Two electrons in a double well, in one dimension

Two electrons (ħ = m = 1) move in the continuum on the whole line, in the potential v(x) = −4 exp(−(x + 1)²) − 4.5 exp(−(x − 1)²). They have the softened Coulomb repulsion w(r) = 1/√(r² + 0.25). E is the lowest singlet, and E′ the lowest triplet.

Bounds, including those on v, orbital energies and Onsager's cost, are rounded outwards (lower ones down, upper ones up). Gaps come from the printed numbers.

Cutting the line at ±5 with Neumann conditions can only lower E, and v ≥ −0.001 outside. With one or two electrons out there, their repulsion dropped and the rest bounded as below, the energy is at least −3.565 − 0.001 = −3.566 or −2 × 0.001 = −0.002. So a lower bound for |x| < 5 holds on the whole line, up to −3.566.

Inside the cuts, orbitals 1 to 3 have energies of at least −3.565, −2.885, −1.456. Dropping w gives E ≥ −2 × 3.565 = −7.130.

Onsager: w is positive definite, so the two electrons with countercharges 0.7 and 1 at −1 and 1 have energy ≥ 0, self-terms included. In place of their repulsion, v gains 0.7w(|x + 1|) + w(|x − 1|), at a cost of ½(2 + 0.7² + 1²)w(0) + 0.7w(2) ≤ 3.830. The new levels inside the cuts give E ≥ −2 × 1.744 − 3.830 = −7.318, worse than dropping w.

A preliminary trial state gives E ≤ −6.12. Bazley's inequality w ≥ P[P(w + c)⁻¹P]⁻¹P − c holds for any projection P and shift c > 0. If P keeps the orbital products with energy under the cutoff −6.12 + c, all others stay at or above −6.12, and a finite matrix gives the bound. For the orbitals (1,1) alone, ⟨w⟩ ≈ 1.183 would become 1/0.7720 − 0.3 ≈ 0.995 at c = 0.3. The cutoff −5.82 keeps (1,1) and (1,2), where 1/(w + 0.3) ≈ [[0.772, −0.129], [−0.129, 0.778]]. From unrounded entries and orbital energies, H becomes [[−6.097, 0.222], [0.222, −5.426]], which gives −6.164. The best trial state's main configurations in the first eight orbitals have these uncertified weights.
orbitals | energy | in that matrix's lowest state | in the best trial state
(1,1) | −2 × 3.565 = −7.130 | 0.9172 | 0.8391
(1,2) | −3.565 − 2.885 = −6.450 | 0.0828 | 0.0847
(2,2) | −2 × 2.885 = −5.770 | left out | 0.0606
(1,3) | −3.565 − 1.456 = −5.021 | left out | 0.0136
(2,3) | −2.885 − 1.456 = −4.341 | left out | 0.0007
(3,3) | −2 × 1.456 = −2.912 | left out | 0.0007
all others | – | under 0.0005 | 0.0006

Rayleigh–Ritz with walls at ±5 gives upper bounds, and gaps are relative to w's effect, 1.01.
c | cutoff | Neumann states | lower | upper | gap | time
0.3 | −5.82 | 2 | −6.17 | −6.00 | 17% | 20 ms
2 | −4.12 | 5 | −6.1284 | −6.1190 | 0.93% | 20 ms
5 | −1.12 | 20 | −6.1251 | −6.1234 | 0.17% | 20 ms
10 | 3.88 | 65 | −6.12462 | −6.12434 | 0.028% | 30 ms
30 | 23.88 | 233 | −6.1245328 | −6.1245239 | 0.00088% | 60 ms
Neumann cuts at ±2 give −6.388 inside and −5.322 outside, and walls there give −5.893. Neumann cuts at ±3 give −6.128 inside and −3.649 outside, and walls there give −6.121. Altogether −6.1245328 ≤ E ≤ −6.1245239.

The same method encloses the other state.
state | bound without w (inside the cuts) | main orbitals and weight | lower | upper | minus E
lowest triplet | −6.450 | (1,2), 99% | −5.8614803 | −5.8614758 | [0.2630436, 0.2630570]

Other repulsions give:
w | E | E′ − E
0.1/√(r² + 0.25) | [−7.01309, −7.01308] | [0.62456, 0.62458]
0.25/√(r² + 0.25) | [−6.84443, −6.84442] | [0.54631, 0.54633]
0.5/√(r² + 0.25) | [−6.58150, −6.58149] | [0.43169, 0.43171]
1.5/√(r² + 0.25) | [−5.74423, −5.74421] | [0.16097, 0.16101]